How low can the lattice energy of rigid-ion KBeN be, over all crystal structures?

Ions are modelled as classical hard spheres with central point charges: K⁺ of radius 1.4 Å, Be²⁺ of radius 0.35 Å and N³⁻ of radius 1.45 Å. Two ions that don't overlap have the energy Z_i Z_j/r, with r in Å, so the unit is e²/(4πε₀ Å), about 14.4 eV. The radii only define a model, which needn't reproduce a real compound. Bound E₀, the infimum of the Ewald energy per formula unit over all periodic arrangements with the composition KBeN, at any density and with any cell.

Bounds are rounded outwards (lower ones down, upper ones up), and the separate crystals' energies up. Gaps come from the printed bounds, as does the final percentage saved, which is rounded up.

Onsager spreads each charge over its ion's surface. By Newton's theorem no pair energy changes, and the total with the self-energies Z²/(2R) is a nonnegative field energy. So E₀ ≥ −(1/1.4 + 4/0.35 + 9/1.45)/2 ≈ −(0.7143 + 11.4286 + 6.2069)/2 ≥ −9.18. Shells of like sign may overlap, since that only lowers their repulsion. So the cations' shells can grow by δ if the anions' shrink by δ. The best δ solves 1/(1.4 + δ)² + 4/(0.35 + δ)² = 9/(1.45 − δ)², and δ = 0.38 gives E₀ ≥ −(1/1.78 + 4/0.73 + 9/1.07)/2 ≈ −(0.5618 + 5.4795 + 8.4112)/2 ≥ −7.23.

The contact distances are K–K 2.8, K–Be 1.75, K–N 2.85, Be–Be 0.7, Be–N 1.8, N–N 2.9, and the radius ratios are 0.97 and 0.24. Each structure type (or its antitype) below has its free parameters tuned within a range and is shrunk until ions touch. Only the nearest shells are listed.
type | N around K | N around Be | touching, to 0.5% | volume (Å³) | E, at most
PbFCl (c/a = 2.18) | 4 at 2.85, 1 at 3.40 | 4 at 1.84, 8 at 3.68 | K–K, K–N, N–N | 35.5 | −5.673
half-Heusler | 4 at 2.85, 12 at 5.46 | 4 at 2.85, 12 at 5.46 | K–N | 71.3 | −4.110
The first is P4/nmm (origin choice 1) with a = 3.193 and c/a = 2.18, N at (0, 1/2, 0.131), Be at (0, 0, 0), K at (0, 1/2, 0.619). Separate crystals, (1/3) K₃N (BiF₃ type, −3.361 each) + (1/3) Be₃N₂ (La₂O₃ type, −13.473 each), give −5.611.
The PbFCl type lies 1.557 above the better smearing bound. Overlapping shells account (from unrounded values) for 2.5% (K–K), and field energy for the rest.

More generally, replace each pair energy by a smooth h_ij(r) that is no larger beyond contact. If the matrix of Fourier transforms ĥ_ij(k) is positive semidefinite, the sum of h over all pairs and self-pairs is a sum of squares over k, so E₀ ≥ −[h_KK(0) + h_BeBe(0) + h_NN(0)]/2. A semidefinite program takes h_ij as a Gaussian-smoothed pair energy plus a polynomial in r² times a Gaussian, and interval arithmetic verifies it. Its dual is the relaxed optimum, a set of neighbour shells (uncertified, and counted only above 0.02 neighbours) that no crystal need have. Gaps are relative to the best lattice energy found.
method | N touching K | N touching Be | h_KK(0), h_BeBe(0), h_NN(0) | lower bound | gap | seconds (per Gaussian width)
ionic radii | – | – | 0.714, 11.429, 6.207 | −9.18 | 62% | –
shifted radii | – | – | 0.562, 5.479, 8.411 | −7.23 | 27% | –
degree 3 | 2.28 | 6.5 | 0.513, 4.404, 8.089 | −6.503 | 15% | 0.5
degree 7 | 1.89 | 6.07 | 0.489, 4.125, 8.104 | −6.359 | 12% | 1.2
degree 15 | 1.88 | 6.04 | 0.486, 4.110, 8.107 | −6.352 | 12% | 3.3
degree 23 | 1.89 | 6.04 | 0.486, 4.111, 8.104 | −6.351 | 12% | 7.2
So −6.351 ≤ E₀ ≤ −5.673.

nearest shells | relaxed optimum | PbFCl type
K around K | 12.6 at 5.53 | 4 at 2.80, 4 at 3.19
Be around K | 2.65 at 3.22, 0.71 at 4.35 | 4 at 3.10, 8 at 4.45
N around K | 1.89 at 2.85, 2.15 at 4.47 | 4 at 2.85, 1 at 3.40
Be around Be | 9.2 at 2.12, 9.88 at 3.05 | 4 at 2.26, 4 at 3.19
N around Be | 6.04 at 1.80, 11 at 3.20 | 4 at 1.84, 8 at 3.68
N around N | 13.1 at 2.90, 24.6 at 4.76 | 4 at 2.90, 4 at 3.19
Without the hard cores between like charges, the bound falls to −6.478, and the optimum has N–N pairs at 2.71.

So forming KBeN from the separate crystals above can save at most 14% of their lattice energy.